Two-electron density-matrix bounds for H₂GeNH₂, (7e, 7o)

The model geometry is Cs, with these bond lengths in Å: Ge–N 1.84; N–H1, N–H2 1.01; Ge–H3, Ge–H4 1.55. Angles: H1–N–Ge 118°, H3–Ge–N 105°. Dihedrals: H1–N–Ge–H3 169°, H2–N–Ge–H3 −54°. H is the Coulomb Hamiltonian of 7 electrons in the 7 natural orbitals of a ²A′ CASSCF/def2-SVP solution, with 18 inner orbitals (13 a′, 5 a″) kept full. This finite model is defined by its integrals in double precision, and its lower bounds say nothing about the continuum.

Orbitals (Cs labels; main atomic weights):
1 (a′): σ(Ge–N, N–H); N 2p 54%, H1/H2 1s 32%
2 (a″): σ(N–H); N 2p 60%, H1/H2 1s 38%
3 (a′): σ(Ge–N); N 2p 62%, Ge 4p 18%
4 (a′): on Ge; Ge 4p 63%, Ge 4s 19%
5 (a′): σ*(Ge–N, N–H); H1/H2 1s 25%, N 2s 21%, Ge 4p 16%, non-valence 32%
6 (a″): σ*(N–H); H1/H2 1s 54%, N 2p 33%, non-valence 11%
7 (a′): σ*(Ge–N); N 2p 28%, H1/H2 1s 27%, Ge 4p 21%, non-valence 17%

The determinant Φ with occupations |2221000⟩ and unpaired spins up lies at −2131.8045 hartree. E is H's lowest doublet eigenvalue, in millihartree (mEh) from there, and −E will be called the correlation energy. How closely does each positivity condition bound E, and what does it forbid?

Energy bounds are rounded outwards (lower ones down, upper ones up). The gaps and percentages that follow come from the printed numbers, and are rounded down where marked ≥.

⟨H⟩ is linear in the one- and two-electron density matrices (the moments), so its minimum under conditions that every state obeys is a lower bound, here certified in interval arithmetic. The minimizing moments are called the optimum. With annihilators a, occupations n = a†a and their total N, ⟨B†B⟩ ≥ 0 for any linear combination B of monomials aa (D), a†a† (Q) or a†a (G). For aaa (T1) or a†aa (T2), the three-electron terms cancel in ⟨B†B + BB†⟩ ≥ 0. With S_z = S = 1/2, the sum rules are ⟨X(N↑ − 4)⟩ = ⟨X(N↓ − 3)⟩ = ⟨XS₊⟩ = 0 for X = 1 or a†a. They fix 6 ↑↑, 12 ↑↓ and 3 ↓↓ electron pairs, and 3, 12 and 6 hole pairs. The 923 distinct moments fill blocks of these sizes.
operators | A′ | A″
D, Q, ΔS_z = 0 | 29 | 20
D, Q, ΔS_z = ±1 | 11 | 10
G, ΔS_z = 0 | 58 | 40
G, ΔS_z = ±1 | 29 | 20
T1, ΔS_z = ±1/2 | 75 | 72
T1, ΔS_z = ±3/2 | 15 | 20
T2, ΔS_z = ±1/2 | 260 | 230
T2, ΔS_z = ±3/2 | 75 | 72

H couples Φ by V = 167 mEh to a function with occupations |1121011⟩ that lies Δ = 2257 above it, so those two alone reach about Δ/2 − √(V² + Δ²/4) = −12. Full CI (404 ²A′ functions) gives a state Ψ with the leading weights |2221000⟩ 0.967, |1121011⟩ 0.0042, |2021020⟩ 0.0038, |2111110⟩ 0.0031, |2201200⟩ 0.0028, |1211101⟩ 0.0024 and occupations 1.980, 1.979, 1.977, 1.002, 0.023, 0.020, 0.020. Ψ proves E ≤ −74.9562 and is numerically exact, so a lower bound's gap to that is its own slack. Among cheaper upper bounds, CISD (89 functions) gives −72.4, CISDT (239 functions) gives −72.8 and CISDTQ (361 functions) gives −74.924, with excitations counted by orbital occupations.

In the ladder, Pauli caps each spin orbital at one electron. An eigenvalue is the least value of a condition's mean square over B with coefficients of norm 1, and the last column has those below −10⁻⁵ of the next two conditions, at each optimum.
conditions | E ≥ | gap | gap over −E | seconds | eigenvalues
D | −2031 | 1956.0438 | 2610% | 0.9 | Q −2.5, G −8.7
D+Pauli | −1516 | 1441.0438 | 1923% | 0.8 | Q −0.99, G −3.4
DQ | −388 | 313.0438 | 418% | 1.0 | G −0.78, T1 −0.16
DG | −80.62 | 5.6638 | 7.6% | 1.4 | Q −0.018, T1 −0.018
DQG | −78.33 | 3.3738 | 4.5% | 1.5 | T1 −0.0034, T2 −0.0042
DQG+T1 | −76.033 | 1.0768 | 1.4% | 3.1 | T2 −0.00062
DQG+T2 | −75.1112 | 0.1550 | 0.21% | 19 | –
DQG+T1+T2 | −75.1110 | 0.1548 | 0.21% | 21 | –

D alone lets orbital 1 [σ(Ge–N, N–H)] hold 2.58 electrons, and Pauli closes 26% of the D gap.

The D+Pauli optimum violates Q, for example on orbitals 3 [σ(Ge–N)] and 4 [on Ge]. For B = a†₃↑a†₄↑, B†B = (1−n₃↑)(1−n₄↑) = 1 − n₃↑ − n₄↑ + n₃↑n₄↑ has the rounded mean 0.000 in Ψ, but −0.612 in that optimum. In all, Q closes 78% of the D+Pauli gap. Imposing this inequality alone gives E ≥ −1506, or 0.9% of the gain from Q. All of Q on these 2 orbitals gives E ≥ −1349, or 15% of that gain.

The DQ optimum violates G, for example on orbitals 2 [σ(N–H)], 3 [σ(Ge–N)], 5 [σ*(Ge–N, N–H)] and 6 [σ*(N–H)]. Take B₁ = a†₆↑a₂↑, B₂ = a†₂↓a₆↓ and B₃ = a†₃↑a₅↑.
rounded mean of | Ψ | DQ
B₁†B₁ = n₂↑(1−n₆↑) = n₂↑ − n₂↑n₆↑ | 0.988 | 0.934
B₂†B₂ = (1−n₂↓)n₆↓ = n₆↓ − n₂↓n₆↓ | 0.009 | 0.062
B₃†B₃ = (1−n₃↑)n₅↑ = n₅↑ − n₃↑n₅↑ | 0.008 | 0.055
B₁†B₂ = a†₂↑a₆↑a†₂↓a₆↓ = a†₂↑a†₂↓a₆↓a₆↑ | −0.063 | −0.259
B₁†B₃ = a†₂↑a₆↑a†₃↑a₅↑ = −a†₂↑a†₃↑a₆↑a₅↑ | 0.019 | 0.200
B₂†B₃ = a†₆↓a₂↓a†₃↑a₅↑ = −a†₃↑a†₆↓a₅↑a₂↓ | −0.004 | −0.001
For B = B₁ + 2B₂ − 2B₃, the last column gives ⟨B†B⟩ = 0.934 + 4×0.062 + 4×0.055 − 4×0.259 − 4×0.200 + 8×0.001 = −0.426, against 0.760 in Ψ. In all, G closes 99% of the DQ gap. Imposing this 3×3 block alone gives E ≥ −383, or 1.6% of the gain from G. All of G on these 4 orbitals gives E ≥ −350, or 12% of that gain.

The DG optimum violates Q, for example on orbitals 1 [σ(Ge–N, N–H)], 3 [σ(Ge–N)] and 7 [σ*(Ge–N)]. Take B₁ = a†₇↑a†₇↓, B₂ = a†₃↑a†₃↓ and B₃ = a†₁↑a†₁↓.
rounded mean of | Ψ | DG
B₁†B₁ = (1−n₇↑)(1−n₇↓) = 1 − n₇↑ − n₇↓ + n₇↑n₇↓ | 0.9838 | 0.9849
B₂†B₂ = (1−n₃↑)(1−n₃↓) = 1 − n₃↑ − n₃↓ + n₃↑n₃↓ | 0.0065 | 0.0068
B₃†B₃ = (1−n₁↑)(1−n₁↓) = 1 − n₁↑ − n₁↓ + n₁↑n₁↓ | 0.0044 | 0.0036
B₁†B₂ = a₇↓a₇↑a†₃↑a†₃↓ = a†₃↑a†₃↓a₇↓a₇↑ | −0.0227 | −0.0341
B₁†B₃ = a₇↓a₇↑a†₁↑a†₁↓ = a†₁↑a†₁↓a₇↓a₇↑ | −0.0476 | −0.0673
B₂†B₃ = a₃↓a₃↑a†₁↑a†₁↓ = a†₁↑a†₁↓a₃↓a₃↑ | 0.0014 | −0.0029
For B = B₁ + 4B₂ + 8B₃, the last column gives ⟨B†B⟩ = 0.9849 + 16×0.0068 + 64×0.0036 − 8×0.0341 − 16×0.0673 − 64×0.0029 = −0.2111, against 0.5158 in Ψ. In all, Q closes 40% of the DG gap. Imposing this 3×3 block alone gives E ≥ −80.41, or 9.2% of the gain from Q. All of Q on these 3 orbitals gives E ≥ −80.40, or 9.6% of that gain.

The DQG optimum violates T1, for example on orbitals 2 [σ(N–H)], 5 [σ*(Ge–N, N–H)] and 6 [σ*(N–H)]. Take B₁ = a₅↓a₅↑a₂↑ and B₂ = a₆↓a₆↑a₂↑ (braces are anticommutators).
rounded mean of | Ψ | DQG
{B₁†, B₁} = n₂↑n₅↑n₅↓ + (1−n₂↑)(1−n₅↑)(1−n₅↓) = 1 − n₂↑ − n₅↑ − n₅↓ + n₂↑n₅↑ + n₂↑n₅↓ + n₅↑n₅↓ | 0.0114 | 0.0117
{B₂†, B₂} = n₂↑n₆↑n₆↓ + (1−n₂↑)(1−n₆↑)(1−n₆↓) | 0.0012 | −0.0002
{B₁†, B₂} = [n₂↑ + (1−n₂↑)]a†₅↑a†₅↓a₆↓a₆↑ = a†₅↑a†₅↓a₆↓a₆↑ | 0.0022 | 0.0028
The last column's −0.0002 for B₂ is already impossible, and the cross term makes it worse. For B = B₁ − 3B₂, ⟨B†B + BB†⟩ = 0.0117 − 9×0.0002 − 6×0.0028 = −0.0069, against 0.0090 in Ψ. In all, T1 closes 68% of the DQG gap. Imposing this 2×2 block alone gives E ≥ −78.31, or 0.9% of the gain from T1. All of T1 on these 3 orbitals gives E ≥ −78.28, or 2.2% of that gain.

The DQG optimum violates T2, for example on orbitals 1 [σ(Ge–N, N–H)], 2 [σ(N–H)] and 6 [σ*(N–H)]. Take B₁ = a†₂↓a₆↑a₁↑ and B₂ = a†₁↓a₆↑a₂↑.
rounded mean of | Ψ | DQG
{B₁†, B₁} = n₁↑(1−n₂↓)n₆↑ + (1−n₁↑)n₂↓(1−n₆↑) = n₂↓ − n₁↑n₂↓ + n₁↑n₆↑ − n₂↓n₆↑ | 0.0106 | 0.0115
{B₂†, B₂} = (1−n₁↓)n₂↑n₆↑ + n₁↓(1−n₂↑)(1−n₆↑) | 0.0013 | −0.0003
{B₁†, B₂} = −[n₆↑ + (1−n₆↑)]a†₁↑a†₁↓a₂↓a₂↑ = −a†₁↑a†₁↓a₂↓a₂↑ | −0.0027 | −0.0032
The last column's −0.0003 for B₂ is already impossible, and the cross term makes it worse. For B = B₁ + 3B₂, ⟨B†B + BB†⟩ = 0.0115 − 9×0.0003 − 6×0.0032 = −0.0104, against 0.0061 in Ψ. In all, T2 closes 95% of the DQG gap. Imposing this 2×2 block alone gives E ≥ −78.30, or 0.9% of the gain from T2. All of T2 on these 3 orbitals gives E ≥ −78.25, or 2.5% of that gain.

T2 closes 86% of the DQG+T1 gap. Its eigenvalue −0.00062 at that optimum belongs to B = 0.30 a†₆↑a₆↓a₃↑ + 0.28 a†₅↑a₅↓a₃↑ + 0.22 n₅↓a₃↓ − 0.19 a†₅↑a₇↑a₃↓ + 0.19 a†₇↑a₇↓a₃↑ + …

The optima's moments, here and above, are uncertified. In this selection, n with no arrow counts both spins, and S is an orbital's spin.
rounded mean of | Ψ | DQG+T1+T2 | DQG+T1 | DQG | DQ
n₁ | 1.980 | 1.979 | 1.979 | 1.978 | 1.873
n₂ | 1.979 | 1.979 | 1.978 | 1.977 | 1.872
n₃ | 1.977 | 1.976 | 1.976 | 1.975 | 1.877
n₄ | 1.002 | 1.002 | 1.002 | 1.002 | 1.012
n₅ | 0.023 | 0.023 | 0.024 | 0.024 | 0.115
n₆ | 0.020 | 0.021 | 0.021 | 0.023 | 0.128
n₇ | 0.020 | 0.020 | 0.021 | 0.022 | 0.123
a†₆↑a†₆↓a₂↓a₂↑ | −0.063 | −0.063 | −0.065 | −0.068 | −0.259
a†₅↑a†₅↓a₃↓a₃↑ | −0.053 | −0.053 | −0.054 | −0.058 | −0.154
a†₇↑a†₇↓a₁↓a₁↑ | −0.048 | −0.048 | −0.051 | −0.057 | −0.193
S₂·S₆ | −0.006 | −0.006 | −0.006 | −0.005 | 0.000
S₁·S₇ | −0.005 | −0.004 | −0.005 | −0.004 | 0.000

So −75.1110 ≤ E ≤ −74.9562. CISD provably holds at least 72.4/78.33 ≥ 92.4% of the correlation energy by DQG, and 72.4/75.1110 ≥ 96.3% by DQG+T1+T2.